A lower bound worked in full for H₂NP⁺, (5e, 4o)

The model geometry is planar C2v, with these bond lengths in Å: P–N 1.60; each N–H 1.03. Angle: H1–N–H2 113°. H is the Coulomb Hamiltonian of 5 electrons in the 4 natural orbitals of a ²B₂ CASSCF/cc-pVDZ solution, with 9 inner orbitals (6 a₁, 1 b₁, 2 b₂) kept full.

Orbitals (C2v labels; main atomic weights):
1 (a₁): on P; P 3s 75%, P 3p 15%
2 (b₁): π(P–N); N 2p 71%, P 3p 28%
3 (b₂): P 3p
4 (b₁): π*(P–N); P 3p 67%, N 2p 29%

With E_pq = Σ_σ a†_pσ a_qσ, and leaving out the constant energy of the nuclei and inner orbitals, H = Σ h_pq E_pq + ½ Σ (pq|rs)(E_pq E_rs − δ_qr E_ps). The integrals below, rounded to whole millihartrees (mEh), define this finite model, whose lower bounds say nothing about the continuum. Those not related to them by permutation symmetry are zero.
h₁₁ = −2362, h₂₂ = −2153, h₃₃ = −2001, h₄₄ = −1913, h₂₄ = −5
(11|11) = 484, (22|22) = 509, (33|33) = 433, (44|44) = 454, (11|22) = 310, (11|33) = 424, (11|44) = 377, (22|33) = 313, (22|44) = 450, (33|44) = 356
(12|12) = 20, (13|13) = 87, (14|14) = 61, (23|23) = 7, (24|24) = 138, (34|34) = 17
(11|24) = 60, (12|14) = 27, (22|24) = −116, (23|34) = 10, (24|33) = 47, (24|44) = −50

Enclose its lowest doublet energy E by a trial state and a certificate short enough to check.

Energy bounds are rounded outwards (lower ones down, upper ones up), and floors on eigenvalues and the certificate's constant are rounded down. Gaps come from the printed energies.

The determinant Φ with occupations |2210⟩ has E₀ = 2h₁₁ + 2h₂₂ + h₃₃ + (11|11) + (22|22) + 4(11|22) + 2(11|33) + 2(22|33) − 2(12|12) − (13|13) − (23|23) = −7458. These orthogonal functions have its spin:
E₄₂²Φ/2, with coupling to Φ (24|24) = 138, lies −2h₂₂ + 2h₄₄ − (22|22) + (44|44) − 4(11|22) + 4(11|44) − 2(22|33) + 2(33|44) + 2(12|12) − 2(14|14) + (23|23) − (34|34) = 687 above it
E₄₁²Φ/2, with coupling to Φ (14|14) = 61, lies −2h₁₁ + 2h₄₄ − (11|11) + (44|44) − 4(11|22) − 2(11|33) + 4(22|44) + 2(33|44) + 2(12|12) + (13|13) − 2(24|24) − (34|34) = 1126 above it
E₃₂E₄₃Φ, with squared norm 2 and coupling to Φ −h₂₄ − 2(11|24) + (12|14) − (22|24) + 2(23|34) − (24|33) = 1
On Φ and these, H − E₀ has the lower triangle [0; 138, 687; 61, 20, 1126; 1, −95, 27, 507]. The coefficients 1, −0.2, −0.05, −0.03 give E ≤ −7458 − 31.2677/1.0443 ≤ −7487.94. Full CI, which is numerically exact, gives E ≤ −7488.309, so the correlation energy E₀ − E is 30.309 mEh.

On 5 electrons, H is a sum over pairs of K = (h + h′)/4 + v, where h and h′ act on the pair's two electrons and v is their repulsion. A doublet has on average 4 singlet and 6 triplet pairs. Each costs at least K's lowest eigenvalue for its spin (the D condition). The normalized pair 11 has 2×(−2362)/4 + 484 = −697.0, and 12 has (−2362 − 2153)/4 + 310 ± 20. Here are K's blocks, as rounded lower triangles, each with a floor on its eigenvalues that was proved by exact elimination.
Singlet 11, 22, 24, 33, 44: [−697.0; 20.0, −567.5; 38.2, −165.8, −428.5; 87.0, 7.0, 14.1, −567.5; 61.0, 138.0, −72.5, 17.0, −502.5] ≥ −756.5
Singlet 12, 14: [−798.8; 85.8, −630.8] ≥ −834.9
Singlet 13: at least −579.8
Singlet 23, 34: [−718.5; 55.8, −605.5] ≥ −741.5
Triplet 12, 14: [−838.8; 31.8, −752.8] ≥ −849.3
Triplet 13: at least −753.8
Triplet 23, 34: [−732.5; −35.8, −639.5] ≥ −744.7
Triplet 24: −704.5
So E ≥ −4×834.9 − 6×849.3 = −8435.4, a gap of 3125% of the correlation energy.

Holes give the Q condition. The full shell has the Fock elements F₁₁ = −2362 + 484 + 2×310 − 20 + 2×424 − 87 + 2×377 − 61 = 176, F₂₂ = −2153 + 509 + 2×310 − 20 + 2×313 − 7 + 2×450 − 138 = 337, F₃₃ = −2001 + 433 + 2×424 − 87 + 2×313 − 7 + 2×356 − 17 = 507, F₄₄ = −1913 + 454 + 2×377 − 61 + 2×450 − 138 + 2×356 − 17 = 691 and F₂₄ = 6, and the energy tr(h + F) = −6718. Its 3 holes have −F for h and the same repulsion, and form 1.5 singlet and 1.5 triplet pairs.
Singlet 11, 22, 24, 33, 44: [308.0; 20.0, 172.0; 38.2, −168.3, 74.0; 87.0, 7.0, 14.1, −74.0; 61.0, 138.0, −75.0, 17.0, −237.0] ≥ −286.7
Singlet 12, 14: [73.5; 84.0, 4.5] ≥ −51.9
Singlet 13: 169.5
Singlet 23, 34: [−102.0; 54.0, −226.0] ≥ −246.3
Triplet 12, 14: [33.5; 30.0, −117.5] ≥ −123.3
Triplet 13: −4.5
Triplet 23, 34: [−116.0; −34.0, −260.0] ≥ −267.7
Triplet 24: −202.0
So E ≥ −6718 − 1.5×286.7 − 1.5×267.7 = −7549.6, a gap of 202%.

Subtracting squares first does better. Let γ_pq = ⟨E_pq⟩ and Γ_pq,rs = Σ_στ ⟨a†_pσ a†_qτ a_sτ a_rσ⟩ = Γ_qp,sr = Γ_rs,pq in a real state, so that ⟨H⟩ = Σ h_pq γ_pq + ½ Σ (pr|qs) Γ_pq,rs. ‖B‖² is ⟨B†B⟩ summed over any spin components, P†_pq = a†_p↑a†_q↓ + a†_q↑a†_p↓ (one term if p = q), and σ_pq = a†_p σ a_q with Pauli's matrices.
s₁ = ‖P†₂₂ − 0.26P†₂₄ + 0.2P†₄₄‖² = 1.1752 − 1.0676γ₂₂ − 0.1076γ₄₄ + 0.624γ₂₄ + 0.5Γ₂₂,₂₂ + 0.0676Γ₂₄,₂₄ + 0.0676Γ₂₄,₄₂ + 0.02Γ₄₄,₄₄ − 0.52Γ₂₂,₂₄ + 0.2Γ₂₂,₄₄ − 0.104Γ₂₄,₄₄
s₂ = ‖P†₁₄ + 0.48P†₁₂‖² = 2.4608 − 1.2304γ₁₁ − 0.2304γ₂₂ − γ₄₄ − 0.96γ₂₄ + 0.2304Γ₁₂,₁₂ + 0.2304Γ₁₂,₂₁ + Γ₁₄,₁₄ + Γ₁₄,₄₁ + 0.96Γ₁₂,₁₄ + 0.96Γ₁₂,₄₁
s₃ = ‖σ₂₂ − 0.54σ₁₁‖² = 0.8748γ₁₁ + 3γ₂₂ − 0.8748Γ₁₁,₁₁ + 1.08Γ₁₂,₁₂ + 2.16Γ₁₂,₂₁ − 3Γ₂₂,₂₂
s₄ = ‖P†₁₁ + 0.97P†₃₃ + 0.39P†₂₄‖² = 2.2451 − γ₁₁ − 0.1521γ₂₂ − 0.9409γ₃₃ − 0.1521γ₄₄ + 0.5Γ₁₁,₁₁ + 0.1521Γ₂₄,₂₄ + 0.1521Γ₂₄,₄₂ + 0.47045Γ₃₃,₃₃ + 0.78Γ₁₁,₂₄ + 0.97Γ₁₁,₃₃ + 0.7566Γ₂₄,₃₃
s₅ = ‖P†₁₁ + 0.13P†₂₂ + 0.11P†₄₄‖² = 1.029 − γ₁₁ − 0.0169γ₂₂ − 0.0121γ₄₄ + 0.5Γ₁₁,₁₁ + 0.00845Γ₂₂,₂₂ + 0.00605Γ₄₄,₄₄ + 0.13Γ₁₁,₂₂ + 0.11Γ₁₁,₄₄ + 0.0143Γ₂₂,₄₄
s₆ = ‖P†₁₃‖² = 2 − γ₁₁ − γ₃₃ + Γ₁₃,₁₃ + Γ₁₃,₃₁
s₇ = ‖E₁₄ − 0.13E₁₂ + 0.09E₂₁‖² = 0.0081γ₁₁ + 0.0169γ₂₂ + γ₄₄ − 0.26γ₂₄ + 0.025Γ₁₂,₂₁ + Γ₁₄,₄₁ − 0.0234Γ₁₁,₂₂ + 0.18Γ₁₁,₂₄ − 0.26Γ₁₂,₄₁
s₈ = ‖E₁₂ − 0.42E₂₁ + 0.17E₁₄‖² = 0.1764γ₁₁ + γ₂₂ + 0.0289γ₄₄ + 0.34γ₂₄ + 1.1764Γ₁₂,₂₁ + 0.0289Γ₁₄,₄₁ − 0.84Γ₁₁,₂₂ − 0.1428Γ₁₁,₂₄ + 0.34Γ₁₂,₄₁
s₉ = ‖σ₁₁ + 0.54σ₂₂‖² = 3γ₁₁ + 0.8748γ₂₂ − 3Γ₁₁,₁₁ − 1.08Γ₁₂,₁₂ − 2.16Γ₁₂,₂₁ − 0.8748Γ₂₂,₂₂

In ⟨H⟩ − 528s₁ − 37s₂ − 37.3s₃ − 90s₄ − 472s₅ − 83s₆ − 15s₇ − 51s₈ − 62.7s₉, these coefficients change:
constant: −1.1752×528 − 2.4608×37 − 2.2451×90 − 1.029×472 − 2×83 ≥ −1565.31
γ₁₁: −2362 + 1.2304×37 − 0.8748×37.3 + 90 + 472 + 83 − 0.0081×15 − 0.1764×51 − 3×62.7 ≈ −1901.32
γ₂₂: −2153 + 1.0676×528 + 0.2304×37 − 3×37.3 + 0.1521×90 + 0.0169×472 − 0.0169×15 − 51 − 0.8748×62.7 ≈ −1777.12
γ₃₃: −2001 + 0.9409×90 + 83 ≈ −1833.32
γ₄₄: −1913 + 0.1076×528 + 37 + 0.1521×90 + 0.0121×472 − 15 − 0.0289×51 ≈ −1816.26
γ₂₄: −10 − 0.624×528 + 0.96×37 + 0.26×15 − 0.34×51 ≈ −317.39
Γ₁₁,₁₁: 242 + 0.8748×37.3 − 0.5×90 − 0.5×472 + 3×62.7 ≈ 181.73
Γ₁₂,₁₂: 310 − 0.2304×37 − 1.08×37.3 + 1.08×62.7 ≈ 328.91
Γ₁₂,₂₁: 20 − 0.2304×37 − 2.16×37.3 − 0.025×15 − 1.1764×51 + 2.16×62.7 ≈ 5.97
Γ₁₃,₁₃: 424 − 83 = 341
Γ₁₃,₃₁: 87 − 83 = 4
Γ₁₄,₁₄: 377 − 37 = 340
Γ₁₄,₄₁: 61 − 37 − 15 − 0.0289×51 ≈ 7.53
Γ₂₂,₂₂: 254.5 − 0.5×528 + 3×37.3 − 0.00845×472 + 0.8748×62.7 ≈ 153.26
Γ₂₄,₂₄: 450 − 0.0676×528 − 0.1521×90 ≈ 400.62
Γ₂₄,₄₂: 138 − 0.0676×528 − 0.1521×90 ≈ 88.62
Γ₃₃,₃₃: 216.5 − 0.47045×90 ≈ 174.16
Γ₄₄,₄₄: 227 − 0.02×528 − 0.00605×472 ≈ 213.58
Γ₁₁,₂₂: 20 − 0.13×472 + 0.0234×15 + 0.84×51 ≈ 1.83
Γ₁₁,₂₄: 54 − 0.78×90 − 0.18×15 + 0.1428×51 ≈ −11.62
Γ₁₁,₃₃: 87 − 0.97×90 = −0.3
Γ₁₁,₄₄: 61 − 0.11×472 = 9.08
Γ₁₂,₁₄: 120 − 0.96×37 = 84.48
Γ₁₂,₄₁: 54 − 0.96×37 + 0.26×15 − 0.34×51 = 5.04
Γ₂₂,₂₄: −232 + 0.52×528 = 42.56
Γ₂₂,₄₄: 138 − 0.2×528 − 0.0143×472 ≈ 25.65
Γ₂₄,₃₃: 20 − 0.7566×90 ≈ −48.09
Γ₂₄,₄₄: −100 + 0.104×528 ≈ −45.09
Sharing each, unrounded, among its equal moments gives new integrals, and a new K.
Singlet 11, 22, 24, 33, 44: [−587.20; 1.83, −582.04; −8.21, −26.01, −409.11; −0.30, 7.00, −34.01, −568.34; 9.08, 25.65, −87.99, 17.00, −480.96] ≥ −588.70
Singlet 12, 14: [−584.74; 5.09, −581.87] ≥ −588.60
Singlet 13: at least −588.67
Singlet 23, 34: [−582.61; 17.33, −539.39] ≥ −588.71
Triplet 12, 14: [−596.67; 0.05, −596.92] ≥ −596.94
Triplet 13: at least −596.67
Triplet 23, 34: [−596.61; 2.67, −573.39] ≥ −596.92
Triplet 24: at least −586.35
So E ≥ −1565.31 − 4×588.71 − 6×596.94 = −7501.79, a gap of 44%, and with the short trial state −7501.79 ≤ E ≤ −7487.94.

What each square buys, with the weights optimized afresh each time:
square | E ≥ with those up to it | E ≥ with all but it
s₁ | −7963 | −7903
s₂ | −7904 | −7548.0
s₃ | −7877 | −7757
s₄ | −7833 | −7613.9
s₅ | −7806 | −7735
s₆ | −7705 | −7639.0
s₇ | −7620.2 | −7548.1
s₈ | −7586.2 | −7620.2
s₉ | −7500.7 | −7586.2

A semidefinite program over all squares of aa, a†a† and a†a (DQG) certifies −7489.055 (a gap of 2.5%, in 0.02 s). Adding T1 and T2′, the sums of two squares of cubic operators whose three-electron terms cancel, gives −7488.310 (exact but for rounding).